14 spins with all-to-all anisotropic exchange: bounds from sums of squares

14 spins ½ in a fully symmetric state have ferromagnetic couplings along x and ferromagnetic ones along y, in a field (0, 0, 80). On the 15 states of S = 7, with [S_x, S_y] = iS_z,
H = −2 S_x² − S_y² − 80 S_z.
Bound the lowest eigenvalue E.

Bounds are rounded outwards (lower ones down, upper ones up). Gaps and percentages come from the printed numbers, unless stated otherwise.

A coherent state along the unit vector n has ⟨S_x²⟩ = 45.5 n_x² + 3.5, so ⟨H⟩ = −91 n_x² − 45.5 n_y² − 560 n_z − 10.5. At n = (0, 0, 1), E ≤ −570.500. At the unrounded minimum the curvatures of ⟨H⟩/S are 54.00 and 67.00, so harmonic fluctuations would lower its −570.5000 by (√67.00 − √54.00)²/4, to −570.6751 (uncertified). With m the projection on the unrounded best n, the states m = 6 and 5 lie 60.5 and 124 above m = 7, and |⟨7|H|5⟩| ≈ 4.77. Mixing m ≥ 5 gives E ≤ −570.6831 and m ≥ 3 gives E ≤ −570.6837.

Berezin–Lieb. H is an integral over coherent-state projectors, which resolve the identity, of a function found by S_x → 8 n_x and S_x² → 8·8.5 n_x² − 4. So E is at least that function's minimum on the sphere. The function is −136 n_x² − 68 n_y² − 640 n_z + 12. Adding 319.6 (n² − 1) and completing squares, E ≥ 12 − 319.6 − 320²/319.6 ≥ −628.001.

Real squares. Adding 5.35 times the Casimir S_x² + S_y² + S_z² = 56 gives H + 299.6 = 3.35 S_x² + 4.35 S_y² + 5.35 S_z² − 80 S_z. Completing each square, E ≥ −299.6 − 40²/5.35 ≥ −598.666. Equality would need the sharp values S_x = 0, S_y = 0 and S_z ≈ 7.48, against ΔS_x ΔS_y ≥ |⟨S_z⟩|/2 ≈ 3.74.

Complex squares are positive too, and bring in the commutators:
A = 3.437 S_x + 3.905 iS_y, A†A = 11.812969 S_x² + 15.249025 S_y² − 13.421485 S_z,
B = 5.437 S_z − 38.0475, B†B = 29.560969 S_z² − 413.728515 S_z + 1447.61225625.
With 5.437 times the Casimir,
H + 304.472 = 3.437 S_x² + 4.437 S_y² + 5.437 S_z² − 80 S_z = A†A/3.437 + B†B/5.437 + r S_y² − 38.0475²/5.437,
where r = 4.437 − 3.905²/3.437 ≈ 0.00027 > 0. So E ≥ −304.472 − 38.0475²/5.437 ≥ −570.725.

Diagonalization gives E ≤ −570.683760, which is about 0.184 below the best coherent state's −570.5000. Gaps are shares of that 0.184. The ground state's unrounded moments give ⟨A†A/3.437⟩ ≈ 0.0070, ⟨B†B/5.437⟩ ≈ 0.032 and ⟨r S_y²⟩ ≈ 0.00087. The harmonic estimate is too high by 4.7%. The best sums of squares of polynomials of degree d in the spin give these bounds, beside the (uncertified) moments of their dual solutions. Each row has its own certificate, which isn't printed, so d = 1 can beat the rounded squares above.
d | operators | E ≥ | gap | ⟨S_x²⟩ | ⟨S_y²⟩ | ⟨S_z²⟩ | ⟨S_z⟩ | time
1 | 4 | −570.723164 | 21% | 3.97 | 3.08 | 48.95 | 7.00 | 20 ms
2 | 9 | −570.683761 | 0.00054% | 3.89 | 3.15 | 48.96 | 7.00 | 50 ms
exact | – | −570.683761 | – | 3.89 | 3.15 | 48.96 | 7.00 | –

For other spins, with the linear terms multiplied by S/7, the energy, that scale and each method's gap are below. The row S = 7 uses the figures above, and the others unrounded ones.
S | E ≤ | scale | Berezin–Lieb | real squares | d = 1 | d = 2
7/2 | −145.330 | 0.0808 | 34553% | 16602% | 47% | ≤0.01%
7 | −570.683 | 0.184 | 31151% | 15208% | 21% | 0.00054%
14 | −2261.391 | 0.391 | 29661% | 14619% | 10% | ≤0.01%
28 | −9002.807 | 0.808 | 28929% | 14334% | 5.0% | ≤0.01%